Is there a gap in a qutrit chain with the moves 02 ↔ 20 and 12 ↔ 21?

Each site of an infinite chain has the states |0⟩, |1⟩, |2⟩, and H = Σhᵢ, where hᵢ acts on 2 consecutive sites as 2P₁ + P₂ + 2P₃, with orthogonal projectors on
P₁: |02⟩ − 2|20⟩
P₂: 2|12⟩ − |21⟩
P₃: |22⟩
Bound Δ, the infimum of the positive spectrum over all finite defects and domain walls between zero-energy states.

Lower bounds on the levels εₘ are rounded down.

The moves conserve the counts N(1) and N(2). Up to period 3, the repeating patterns on which no term acts are 0, 1, 01, 001 and 011.

On 3 sites, h₁+h₂ splits the strings on which it acts into connected classes:
002 020 200: [[2,−4,0], [−4,10,−4], [0,−4,8]]/5, eigenvalues 0, 6/5, 14/5
012 021 201: [[4,−2,0], [−2,3,−4], [0,−4,8]]/5, characteristic polynomial x(25x² − 75x + 48), eigenvalues 0, (15 − √33)/10, (15 + √33)/10
022 202 220: [[12,−4,0], [−4,10,−4], [0,−4,18]]/5, eigenvalues 6/5, 14/5, 4
102 120 210: [[2,−4,0], [−4,12,−2], [0,−2,1]]/5, characteristic polynomial x(25x² − 75x + 18), eigenvalues 0, (15 − 3√17)/10, (15 + 3√17)/10
112 121 211: [[4,−2,0], [−2,5,−2], [0,−2,1]]/5, eigenvalues 0, 3/5, 7/5
122 212 221: [[14,−2,0], [−2,5,−2], [0,−2,11]]/5, characteristic polynomial 25x³ − 150x² + 271x − 134, eigenvalues 0.805, 2.30, 2.90
222: 4

On 4 sites, h₁+h₂+h₃ has these lowest classes:
0102 0120 0210 2010: [[2,−4,0,0], [−4,12,−2,0], [0,−2,3,−4], [0,0,−4,8]]/5, characteristic polynomial x(x − 2)(25x² − 75x + 16), eigenvalues 0, (15 − √161)/10, 2, (15 + √161)/10
1002 1020 1200 2100: [[2,−4,0,0], [−4,10,−4,0], [0,−4,12,−2], [0,0,−2,1]]/5, characteristic polynomial x(25x³ − 125x² + 152x − 20), eigenvalues 0, 0.149, 1.70, 3.15
1022 1202 1220 2102 2120 2210: [[12,−4,0,0,0,0], [−4,14,−4,−2,0,0], [0,−4,22,0,−2,0], [0,−2,0,3,−4,0], [0,0,−2,−4,13,−2], [0,0,0,0,−2,11]]/5, eigenvalues 0.230, 1.73, 2.03, 2.96, …
1102 1120 1210 2110: [[2,−4,0,0], [−4,12,−2,0], [0,−2,5,−2], [0,0,−2,1]]/5, characteristic polynomial x(25x³ − 100x² + 89x − 10), eigenvalues 0, 0.131, 1.10, 2.76

Lower bounds. Let εₘ be the least nonzero level of m consecutive terms with open ends. Terms more than 1 apart commute, so their products are ≥ 0, and ‖h‖ ≤ 2. Squaring the block and adding its translates, as Knabe did, then gives Δ ≥ (mεₘ − 2)/(m − 1), which no length below makes positive. A semidefinite program also looks for a γ for which H² − γH splits into positive m-term pieces and positive distant products, so Δ ≥ γ.
m | largest matrix | εₘ ≥ | in the class of | unknowns in the program | γ | seconds
2 | 3 | 0.2630 | 102 | 3 | fails (≈ −0.038) | 0.01
3 | 6 | 0.1310 | 1102 | 25 | fails (≈ −0.0038) | 0.02
4 | 10 | 0.0455 | 11002 | 153 | fails (≈ −0.00056) | 0.06
5 | 20 | 0.0262 | 111002 | – | not run | 0.04
6 | 35 | 0.0100 | 1110002 | – | not run | 0.1
7 | 70 | 0.00608 | 11110002 | – | not run | 0.3

Upper bounds. H maps a finite defect in such patterns only to other shapes and positions of it, and any positive level among these is at least Δ (z is the Bloch phase per step, tried at ±1). A search of dozens of defects for low levels gave these examples:
- …000 2 000… only hops, in steps of 1. On it 5H = 10 − 4z − 4z⁻¹. At z = 1 this is 2/5.
- …111 2 111… only hops, in steps of 1. On it 5H = 5 − 2z − 2z⁻¹. At z = 1 this is 1/5.
- …0101 2 0101… and …1010 2 1010… form a closed class, which travels in steps of 2. On it 5H = [[12,−2−4z⁻¹], [−2−4z,3]]. Its rank is 1 at z = 1, with null vector (1, 2), but 2 at z = −1. So a band rises continuously from zero, as about 0.43 times the squared change in wave number.

Hence Δ = 0, and no block of any length could give a positive bound.